A waveguide of width 3 with two bulges

x | 0 | 3 | 9 | 10 | 14 | 16 | 20 | 23 | 24 | 25
ceiling | 3 | 1 | 4 | 4 | 2 | 3 | 3 | 5 | 6 | 3
floor | 0 | 0 | 0 | 0 | 0 | 0 | 0 | 0 | 0 | 0

Two hard walls run straight between these heights, and level beyond them. Bound the eigenvalues λₙ of −∇² below the continuum.

Bounds are rounded outwards (lower ones down, upper ones up), and all levels with the potential V are rounded down. Gaps and percentages come from the printed numbers.

The continuum's edge is π²/9 = 1.096623. A cross-section of width w costs at least V = π²/w², so the lowest level of −f″ + Vf is a lower bound. Trial states f(x) times the local transverse ground state instead see W = V + (π²(a² + ab + b²)/3 + (a − b)²/4)/w², where a and b are the floor's and ceiling's slopes. So every level of −f″ + Wf is an upper bound (Born–Huang).

x | w | a, b | Ww²
0 to 3 | 3 to 1 | 0, −2/3 | 31π²/27 + 1/9 = 11.44
3 to 9 | 1 to 4 | 0, 1/2 | 13π²/12 + 1/16 = 10.75
9 to 10 | 4 | 0, 0 | π² = 9.870
10 to 14 | 4 to 2 | 0, −1/2 | 13π²/12 + 1/16 = 10.75
14 to 16 | 2 to 3 | 0, 1/2 | 13π²/12 + 1/16 = 10.75
16 to 20 | 3 | 0, 0 | π² = 9.870
20 to 23 | 3 to 5 | 0, 2/3 | 31π²/27 + 1/9 = 11.44
23 to 24 | 5 to 6 | 0, 1 | 4π²/3 + 1/4 = 13.41
24 to 25 | 6 to 3 | 0, −3 | 4π² + 9/4 = 41.73

At the energy edge − κ², the solution that decays on the left starts with f′/f = κ. By Sturm, a level lies lower exactly if f has a node or ends with f′/f < −κ. In unit steps, integrate with each step's least V at κ = 0.73, and with its largest W at κ = 0.2. The integration carries unrounded values.

to x | w there | least V | f′/f | largest W | f′/f
1 | 7/3 | 1.097 | 0.730 | 2.102 | 0.859
2 | 5/3 | 1.813 | 1.069 | 4.119 | 1.714
3 | 1 | 3.553 | 1.703 | 11.443 | 3.220
4 | 3/2 | 4.386 | 1.950 | 10.755 | 3.114
5 | 2 | 2.467 | 1.410 | 4.780 | 1.949
6 | 5/2 | 1.579 | 1.053 | 2.689 | 1.319
7 | 3 | 1.097 | 0.794 | 1.721 | 0.894
8 | 7/2 | 0.806 | 0.587 | 1.195 | 0.553
9 | 4 | 0.617 | 0.405 | 0.878 | 0.229
10 | 4 | 0.617 | 0.327 | 0.617 | −0.228
11 | 7/2 | 0.617 | 0.287 | 0.878 | −0.552
12 | 3 | 0.806 | 0.404 | 1.195 | −0.890
13 | 5/2 | 1.097 | 0.639 | 1.721 | −1.288
14 | 2 | 1.579 | 0.949 | 2.689 | −1.418
15 | 5/2 | 1.579 | 1.000 | 2.689 | −6.5
16 | 3 | 1.097 | 0.785 | 1.721 | node
17 | 3 | 1.097 | 0.742 | 1.097 | –
18 | 3 | 1.097 | 0.733 | 1.097 | –
19 | 3 | 1.097 | 0.731 | 1.097 | –
20 | 3 | 1.097 | 0.730 | 1.097 | –
21 | 11/3 | 0.734 | 0.527 | 1.271 | –
22 | 13/3 | 0.526 | 0.318 | 0.851 | –
23 | 5 | 0.395 | 0.104 | 0.609 | –
24 | 6 | 0.274 | −0.195 | 0.536 | –
25 | 3 | 0.274 | −0.658 | 4.636 | –

The first ends above −0.73 with no node, so no level is below 0.5637. The second has a node, so λ₁ ≤ 1.057. These and finer steps give these levels, where with V only the first is a bound:

step | levels with V | with W
1 | 0.5718, 0.8251, 1.0524 | 1.0553, 1.0567
1/4 | 0.6322, 0.8762, 1.096278 | 0.9190, 0.9704
1/32 | 0.6554, 0.8937 | 0.8848, 0.9500

Cutting off a lead 1.5 widths down with a Robin wall of coefficient κ leaves a tail that costs at least its threshold minus κ². So λₙ is at least the smaller of that and the cut region's n-th level, which finite elements bound by Lehmann–Goerisch. The same functions, with tails that decay at the rate κ, give upper bounds. Binding is the edge minus the upper bound.

n | κ | lower | upper | binding/edge | gap/binding
1 | 0.57 | 0.771539 | 0.771577 | 29.6% | 0.012%
2 | 0.4 | 0.936554 | 0.936555 | 14.6% | 0.00062%

Neumann cuts at x = 0 and 25 leave level 3 at or above 1.198, so exactly two levels lie below the edge. Of the binding energies of the first two, in steps of 1/32, V gives 136% and 127%, and W gives 65% and 92%.